Three bosons on a ring with a barrier

Three bosons (ħ = m = 1) move in the continuum on a ring of circumference 4, with −2 ≤ x ≤ 2, in the potential v(x) = χ[−0.5, 0.5], where χ is 1 on its interval and 0 elsewhere. They have the Gaussian repulsion w(r) = exp(−r²) along the chord r = (4/π)|sin(πΔx/4)|. E is the lowest level without flux. What does a flux Φ of half a quantum do?

Bounds, including those on w and one-particle levels, are rounded outwards (lower ones down, upper ones up). Tabulated gaps come from the printed numbers.

The lowest one-particle levels are:
Φ | orbital | free wavenumber | energy to first order in v | certified at least
0 | 1 | 0 | 0 + 0.250 | 0.175
0 | 2, 3 | ±(1/2)π | 1.234 + 0.250 ± 0.159 | 1.315, 1.675
½ | 1, 2 | ±(1/4)π | 0.308 + 0.250 ± 0.225 | 0.330, 0.715
Dropping w gives E ≥ 3 × 0.175 = 0.525, and w ≥ w(4/π) ≥ 0.197 for each of three pairs raises that to 1.116.

A preliminary trial state gives E ≤ 2.08. Bazley's inequality w ≥ P[P(w + c)⁻¹P]⁻¹P − c holds for any projection P and shift c > 0. If P keeps the orbital products with energy under the cutoff 2.08 + 3c, all others stay at or above 2.08, and a finite matrix gives the bound. Projected singly, the pairs in the orbitals (1,1,1), even or odd under exchange, would trade means for harmonic means:
pair | number | ⟨w⟩ | 1/⟨1/(w + 0.3)⟩ − 0.3
(1,1) even | 3 | 0.551 | 0.458
First order is about 0.525 + 3 × 0.551 ≈ 2.178. The cutoff 2.98 keeps four states and gives 1.992. The final trial state's main configurations in the first eight orbitals have these uncertified weights.
orbitals | energy | in that matrix's lowest state | in the final trial state
(1,1,1) | 3 × 0.175 = 0.525 | 0.9655 | 0.9596
(1,1,3) | 2 × 0.175 + 1.675 = 2.025 | 0.0198 | 0.0175
(1,2,2) | 0.175 + 2 × 1.315 = 2.805 | 0.0147 | 0.0164
(1,3,3) | 0.175 + 2 × 1.675 = 3.525 | left out | 0.0063
all others | – | under 0.0005 | 0.0002

Rayleigh–Ritz gives upper bounds, and gaps are relative to w's effect, 1.55.
c | cutoff | states | lower | upper | gap | time
0.3 | 2.98 | 4 | 1.99 | 2.10 | 7.1% | 40 ms
1 | 5.08 | 10 | 2.0718 | 2.0776 | 0.37% | 40 ms
3 | 11.08 | 25 | 2.076302 | 2.076400 | 0.0063% | 40 ms
7 | 23.08 | 78 | 2.076356 | 2.076376 | 0.0013% | 50 ms
At the fixed cutoff 11.08, c = 0.15 gives 2.075953, c = 1.5 gives 2.076244, c = 3 gives 2.076302 and c = 3.3 gives only the omitted states' 11.08 − 3 × 3.3 = 1.18. Altogether 2.076356 ≤ E ≤ 2.076376. Even without w, the enclosures of the orbital energies would leave a gap of 1.5×10⁻⁵.

The same method encloses the other state.
state | bound without w | main orbitals and weight | lower | upper | minus E
lowest level at Φ = ½ | 0.990 | (1,1,1), 88% | 2.733505 | 2.733520 | [0.657129, 0.657164]
The flux raises the ground state by between 0.657129 and 0.657164.

Other repulsions give:
w | ground state at Φ = 0 | at Φ = ½ | shift
0.1 exp(−r²) | [0.68949, 0.68952] | [1.17840, 1.17842] | [0.48888, 0.48893]
0.25 exp(−r²) | [0.93133, 0.93135] | [1.45363, 1.45365] | [0.52228, 0.52232]
0.5 exp(−r²) | [1.32401, 1.32404] | [1.89805, 1.89807] | [0.57401, 0.57406]
1.5 exp(−r²) | [2.79427, 2.79430] | [3.50650, 3.50652] | [0.71220, 0.71225]